Do 2sσ and 3dσ cross in LiHe⁴⁺?

An electron in ℝ³ has H = −½Δ − 3/r_A − 2/r_B in atomic units, with A and B fixed R apart. In ξ = (r_A+r_B)/R and η = (r_B−r_A)/R, the level 2sσ has axial angular momentum m = 0, one node in ξ and no node in η, and 3dσ has m = 0, no node in ξ and 2 nodes in η (the names are those of the united atom). Are their energies E(R) ever equal?

Bounds are rounded outwards (lower ones down, upper ones up). The column "apart by at least" and the percentage come from the printed bounds.

2sσ starts from charge 5's 2s as −25/8 + (25/2)R². At large R, 2sσ becomes A's n = 2 parabolic state with n₁ = 1, n₂ = 0, at −9/8. There it is about −9/8 − 2/R + 2/R².
3dσ starts from charge 5's 3d as −25/18 − (20/189)R². 1sσ, 2pσ and 3dσ never cross, so at large R they end at −9/2 (n = 1 on A), −2 (n = 1 on B) and −9/8 (n = 2 on A), 3dσ with parabolic numbers n₁ = 0, n₂ = 1. There it is about −9/8 − 2/R − 2/R².
These series put 2sσ lower at small R and 3dσ lower at large R.

With E = −2p²/R², 2r_Ar_B(H−E) is the sum of X = −∂(ξ²−1)∂ + p²(ξ²−1) − 5Rξ on ξ > 1 and Y = −∂(1−η²)∂ + p²(1−η²) − Rη on |η| < 1. 2sσ pairs X's second eigenvalue α with Y's lowest β, and 3dσ the lowest with the third. As α + β grows with p and vanishes at the level, a level is above a trial energy exactly when its α + β > 0 there. On Laguerre and Legendre series, X and Y are diagonal plus a sum of squares. Dropping the squares beyond a cut gives exact floors under α and β, and zeroing the coefficients beyond it gives ceilings.
At R = 1.5 and p = 1.45, 2sσ has α ≤ −1.2 and β ≤ 0.9, so α + β ≤ −0.3; 3dσ has α ≥ −6.7 and β ≥ 7.0, so α + β ≥ 0.3. So 2sσ < −2(1.45/1.5)² < 3dσ.
At R = 2 and p = 1.93, 2sσ has α ≥ −1.0 and β ≥ 1.3, so α + β ≥ 0.3; 3dσ has α ≤ −8.1 and β ≤ 8.0, so α + β ≤ −0.1. So 3dσ < −2(1.93/2)² < 2sσ.
Hence they cross between 1.5 and 2. At 2, cuts at N Laguerre and L Legendre terms give:
N | L | 3dσ | 2sσ | apart by at least | time
3 | 4 | [−2.37, −1.88] | [−1.82, −1.80] | 0.06 | 5 ms
3 | 6 | [−1.912, −1.908] | [−1.802, −1.800] | 0.106 | 5 ms

Bisecting [1.5, 2], with cuts that enclose each level to 1/30 of their difference before rounding:
R | 2sσ | 3dσ | lower | N, L (each the larger of the two levels')
1.8 | [−1.8530, −1.8528] | [−1.8514, −1.8512] | 2sσ | 4, 7
1.9 | [−1.827, −1.825] | [−1.885, −1.882] | 3dσ | 3, 6
1.85 | [−1.840, −1.839] | [−1.868, −1.867] | 3dσ | 3, 7
1.82 | [−1.848, −1.847] | [−1.858, −1.857] | 3dσ | 4, 7
1.81 | [−1.8502, −1.8500] | [−1.8547, −1.8546] | 3dσ | 4, 7
1.805 | [−1.8516, −1.8514] | [−1.8530, −1.8529] | 3dσ | 4, 7
A crossing lies in [1.8, 1.805], a range of 0.28%. The product RE falls as R grows, by the virial theorem, so the energy there is between 1.805×(−1.8515)/1.8 ≥ −1.8567 and 1.8×(−1.8528)/1.805 ≤ −1.8476, using long cuts for 2sσ's floor at 1.805 and its ceiling at 1.8.

There, uncertified, 2sσ has kinetic energy 1.35, ⟨ξ⟩ = 1.83 and ⟨η⟩ = 0.62 in its eigenfunctions of X and Y, and 3dσ has 2.46, 1.47 and −0.03, so the slopes differ by 1.11/1.80 ≈ 0.62. Both have m = 0, yet the non-crossing rule fails, because α is a further conserved quantity: about −1.13 for 2sσ and −7.56 for 3dσ.

Since RE falls, on a stretch [x, y] the difference 2sσ − 3dσ is at least (y × 2sσ's floor at y − x × 3dσ's ceiling at x)/y:
on [4.3, 5], (4.3×1.73 − 5×1.46)/5 ≥ 0.0278;
on [3.55, 4.3], (3.55×1.85 − 4.3×1.51)/4.3 ≥ 0.0173;
on [2.9, 3.55], (2.9×1.94 − 3.55×1.57)/3.55 ≥ 0.0147;
on [2.47, 2.9], (2.47×1.96 − 2.9×1.64)/2.9 ≥ 0.0293;
on [2.22, 2.47], (2.22×1.94 − 2.47×1.71)/2.47 ≥ 0.0336;
on [2.07, 2.22], (2.07×1.92 − 2.22×1.76)/2.22 ≥ 0.0302;
on [2, 2.07], (2×1.9 − 2.07×1.79)/2.07 ≥ 0.0457.
That excludes a crossing from 2 to 5.